Is there a bond in the 11nπ state of OH⁸⁺?

An electron in ℝ³ has H = −½Δ − 8/r_A − 1/r_B in atomic units, with A and B fixed R apart. In ξ = (r_A+r_B)/R and η = (r_B−r_A)/R, the level that becomes 11n in the united atom, 11nπ, has axial angular momentum m = 1, no node in ξ and 9 nodes in η. With its energy E(R), does W = E + 8/R have a well, or dip under its limit at infinite R?

Bounds are rounded outwards (lower ones down, upper ones up), with the well's depth rounded down and distances after "good to" up. The percentage comes from the printed numbers.

The levels 2pπ, 3dπ, … differ only in η nodes and never cross. At large R the first 9 go to A's n = 2 to 10, so 11nπ ends at −32/121 on A, with n = 11 and parabolic numbers n₁ = 0, n₂ = 9. There W ≈ −32/121 + 7/R − 297/(16R²) − 346.0/R³ (uncertified), which repels at long range through the charges 1 and 7 of the fragments.

With E = −2p²/R², 2r_Ar_B(H−E) is the sum of X = −∂(ξ²−1)∂ + 1/(ξ²−1) + p²(ξ²−1) − 9Rξ on ξ > 1 and Y = −∂(1−η²)∂ + 1/(1−η²) + p²(1−η²) − 7Rη on |η| < 1. X's lowest eigenvalue α and Y's tenth β grow with p and cancel at the level, so 11nπ lies above a trial energy exactly when α + β > 0 there. On Laguerre and Legendre series, X and Y are diagonal plus a sum of squares. Dropping the squares beyond a cut gives exact floors under α and β, and zeroing the coefficients beyond it gives ceilings.
An uncertified scan of the curve suggests three distances, and their energies the trial value W = −0.127, where p² = 4R + 0.0635R²:
R = 30, p² ≈ 177.15: α ≥ −239 and β ≥ 243, so α + β ≥ 4.
R = 35, p² ≈ 217.79: α ≤ −279.19 and β ≤ 279.10, so α + β ≤ −0.09.
R = 40, p² ≈ 261.60: α ≥ −319.43 and β ≥ 319.55, so α + β ≥ 0.12.
So W is under −0.127 at 35 but above it at 30 and 40, and has a minimum between. Shorter cuts at N Laguerre and L Legendre terms show how many that takes:
N | L | W(30) ≥ | W(35) ≤ | W(40) ≥ | well? | time
2 | 17 | −0.28142 | −0.09740 | −0.63115 | undecided | 9 ms
2 | 19 | −0.18063 | −0.11570 | −0.46544 | undecided | 8 ms
3 | 21 | −0.12350 | −0.12599 | −0.23562 | undecided | 9 ms
3 | 24 | −0.11644 | −0.12725 | −0.12799 | undecided | 10 ms
4 | 24 | −0.11488 | −0.12730 | −0.12682 | yes | 9 ms
4 | 27 | −0.11464 | −0.12736 | −0.12663 | yes | 10 ms

Closer triples narrow it. W(35) is at least 0.00033 under W(34) and 5.9×10⁻⁶ under W(36). W(35.4) is at least 6.3×10⁻⁶ under W(35.2) and 2.6×10⁻⁶ under W(35.6). W(35.44) is at least 2.5×10⁻⁸ under W(35.42) and 6.1×10⁻⁸ under W(35.46). So a minimum lies within 0.02 of 35.44, where W ≤ −0.12738.

Here are more enclosures along 11nπ. The kinetic energy T, and W's slope, which the virial theorem gives as −(W+T)/R from unrounded values, are uncertified.
R | E | W + 32/121 | T | slope
21 | [−0.395, −0.394] | [0.250, 0.252] | 0.440 | −0.020
28 | [−0.3879, −0.3878] | [0.1622, 0.1624] | 0.304 | −0.0072
35 | [−0.3560, −0.3559] | [0.1370, 0.1372] | 0.131 | −0.00012
44.6 | [−0.3054, −0.3053] | [0.1384, 0.1386] | 0.127 | −1.2×10⁻⁵
57 | [−0.2906, −0.2905] | [0.1142, 0.1144] | 0.251 | −0.0018
89 | [−0.2787, −0.2786] | [0.0756, 0.0758] | 0.261 | −0.00081

To cover the gaps between these points, note that the product RE falls as R grows, with slope −T. So a floor under E at R keeps W ≥ −0.1285 inwards as far as (RE + 8)/(−0.1285):
E(44.6) ≥ −0.3054 gives RW ≥ −5.62084, good to 43.75.
E(43.75) ≥ −0.3089 gives RW ≥ −5.514375, good to 42.92.
E(42.92) ≥ −0.3126 gives RW ≥ −5.416792, good to 42.16.
E(42.16) ≥ −0.316 gives RW ≥ −5.32256, good to 41.43.
E(41.43) ≥ −0.3195 gives RW ≥ −5.236885, good to 40.76.
E(40.76) ≥ −0.3228 gives RW ≥ −5.157328, good to 40.14.
E(40.14) ≥ −0.3259 gives RW ≥ −5.081626, good to 39.55.
E(39.55) ≥ −0.329 gives RW ≥ −5.01195, good to 39.01.
E(39.01) ≥ −0.3319 gives RW ≥ −4.947419, good to 38.51.
E(38.51) ≥ −0.3347 gives RW ≥ −4.889297, good to 38.05.
In all, 31 steps reach 0, the shortest 0.28 long at R = 35.0. W ≥ −0.1276 takes 78 steps (0.8 s). W ≥ −0.12742 takes 203 steps (2.1 s).

So the least W for R ≤ 44.6 is in [−0.12742, −0.12738], a gap of 2.9% of the depth 0.00139 that comes next. Leaving the well outwards costs at least 0.00139 hartree, as W(44.6) ≥ −0.12599. Its bottom is at least 0.13 above −32/121, so this well is only metastable.